An entropy bound for a polygonal well

(a) A particle in the plane has H = −∇² + N (ħ²/2m = 1), where N = max[|−2x − 3y|, |2x − y|]. Enclose its lowest energy E₀.
(b) As in (a), with N = max[|−3x|, |−2x − 3y|, |2x − y|].
(c) As in (a), with N = max[|−6x|, |−2x − 3y|].

Bounds are rounded outwards (lower ones down, upper ones up). Percentage gaps come from the rounded numbers as printed.

(a) Cut the polygon N ≤ 1 into triangles from the origin, which come in opposite pairs. Half of the polygon's sides are
  −2x − 3y = 1 from (−1/2, 0) to (1/4, −1/2): area 1/8, |∇N|² = 13
  2x − y = 1 from (1/4, −1/2) to (1/2, 0): area 1/8, |∇N|² = 5
So its area is A = 2(1/8 + 1/8) = 1/2, and |∇N|² has the mean μ = 2(13/8 + 5/8)/(1/2) = 9.

The logarithmic Sobolev inequality and Gibbs's principle give βE₀ ≥ 2 + ln(πβ/Z) for every β > 0, where Z = ∫exp(−βN) = 2A/β². The best β makes the right side 3. The logarithmic Sobolev bound is E₀ ≥ 3(π/(2eA))^(1/3) = 3(π/e)^(1/3) > 3.14.

The state exp(−aN²/2) has the energy μa + √(π/(4a)). The best width of the trial state gives E₀ ≤ 3(πμ/16)^(1/3) = 3(9π/16)^(1/3) < 3.63.

So 3.14 ≤ E₀ ≤ 3.63, a gap of 13% of the upper bound. A grid gives about 3.30 (uncertified).

(b) Half of the polygon's sides are
  −3x = 1 from (−1/3, 1/3) to (−1/3, −1/9): area 2/27, |∇N|² = 9
  −2x − 3y = 1 from (−1/3, −1/9) to (1/4, −1/2): area 7/72, |∇N|² = 13
  2x − y = 1 from (1/4, −1/2) to (1/3, −1/3): area 1/24, |∇N|² = 5
So its area is A = 2(2/27 + 7/72 + 1/24) = 23/54, and |∇N|² has the mean μ = 2(2/3 + 91/72 + 5/24)/(23/54) = 231/23.

The logarithmic Sobolev bound is E₀ ≥ 3(π/(2eA))^(1/3) = 3(27π/(23e))^(1/3) > 3.32.

The best width of the trial state gives E₀ ≤ 3(πμ/16)^(1/3) = 3(231π/368)^(1/3) < 3.77.

So 3.32 ≤ E₀ ≤ 3.77, a gap of 12% of the upper bound. A grid gives about 3.47 (uncertified).

(c) Half of the polygon's sides are
  −6x = 1 from (−1/6, 4/9) to (−1/6, −2/9): area 1/18, |∇N|² = 36
  −2x − 3y = 1 from (−1/6, −2/9) to (1/6, −4/9): area 1/18, |∇N|² = 13
So its area is A = 2(1/18 + 1/18) = 2/9, and |∇N|² has the mean μ = 2(2 + 13/18)/(2/9) = 49/2.

The logarithmic Sobolev bound is E₀ ≥ 3(π/(2eA))^(1/3) = 3(9π/(4e))^(1/3) > 4.12.

The best width of the trial state gives E₀ ≤ 3(πμ/16)^(1/3) = 3(49π/32)^(1/3) < 5.07.

So 4.12 ≤ E₀ ≤ 5.07, a gap of 19% of the upper bound. A grid gives about 4.44 (uncertified).